Casimir inequalities for the spin-(1, 3/2) Heisenberg comb

Each cell n ∈ ℤ has spins aₙ and bₙ of lengths 1 and 3/2 (ħ = 1), and

H = Σₙ [2 aₙ·aₙ₊₁ + aₙ·bₙ].

Bound the ground-state energy per cell, e, in exact rationals by adding angular momenta.

Bounds and percentage ranges are rounded outwards (lower ends down, upper ends up). The gap and percentages come from the printed bounds.

Averaged over n, let x = ⟨aₙ·aₙ₊₁⟩ and y = ⟨aₙ·bₙ⟩, so that e = 2x + y. A block here is two groups of spins, with one coupling inside each and one between them. The pairs in a group of total length A add up to [A(A + 1) − Σs(s + 1)]/2, and groups of lengths A ≥ B have a scalar product in [−B(A + 1), AB]. A block's lowest level is a linear inequality on the means, and a linear program combines these.

Single bonds give x ≥ −2 and y ≥ −5/2, so e ≥ −4 − 5/2 = −13/2 = −6.5.

Blocks of three spins:
- a₂·(a₁ + a₃) ≥ −1×(2 + 1), so x ≥ −3/2 (the last optimum had −2).
- a₁·(b₁ + a₂) ≥ −1×(5/2 + 1), so x + y ≥ −7/2 (was −9/2).
Then e = x + (x + y) ≥ −3/2 − 7/2 = −5. An optimal point is x = −3/2, y = −2.

Blocks of four spins:
- a₂·(a₁ + b₂ + a₃) ≥ −1×(7/2 + 1), so 2x + y ≥ −9/2 (was −5).
Then e = (2x + y) ≥ −9/2 = −4.5. An optimal point is x = −1, y = −5/2. Such blocks of five or six gain nothing in x and y alone.

All two-group blocks of up to six among seven consecutive spins (ordered a₁, b₁, a₂, …), with 10 unknowns, stay at −9/2.

From above, take products of blocks in which two groups at full length are coupled to their least total spin. The projection theorem gives the moments, and a bond between blocks has their product. Periods of 1, 2, 3 and 4 cells were searched.
- Single spins, repeated every two cells: point a₁, b₂ up and b₁, a₂ down. Then x = −1 and y = −3/2, so e ≤ −7/2 = −3.5.
- Pairs: nothing lower was found.
- Up to five spins, repeated every four cells: couple a₂ + b₃ + a₄ (spin 7/2) with a₃ to total spin 5/2, pointing down, so that, for example, ⟨a₃·b₃⟩ = −27/14, ⟨a₂·a₃⟩ = −9/7, ⟨bᶻ₃⟩ = −135/98, ⟨aᶻ₂⟩ = −45/49 and ⟨aᶻ₃⟩ = 5/7; point a₁, b₂, b₄ up and b₁ down. Then x = (−2×45/49 − 2×9/7)/4 = −54/49 and y = (−3/2 − 2×135/98 − 27/14)/4 = −303/196, so e ≤ −15/4 = −3.75.

Numerically, locally translation-invariant density matrices on 7 spins certify e ≥ −4.386 (3 s for the best cluster tried), and a matrix-product state of bond dimension 32 certifies e ≤ −4.295 (1 s). The gap between the rational bounds −9/2 and −15/4 is 0.750, about 17% of |e| ≈ 4.295. By the numerical bounds, the rational lower bound's own error is 15 to 28% of that gap.

The matrix-product state has x = −1.204 and y = −1.888 (uncertified).

With coupling J on the y bonds, e = 2x + Jy. The inequalities above give:

J | optimal x, y | e ≥
0 to 1 | −3/2, −3/2 | −3 − (3/2)J
1 to 8 | −1, −5/2 | −2 − (5/2)J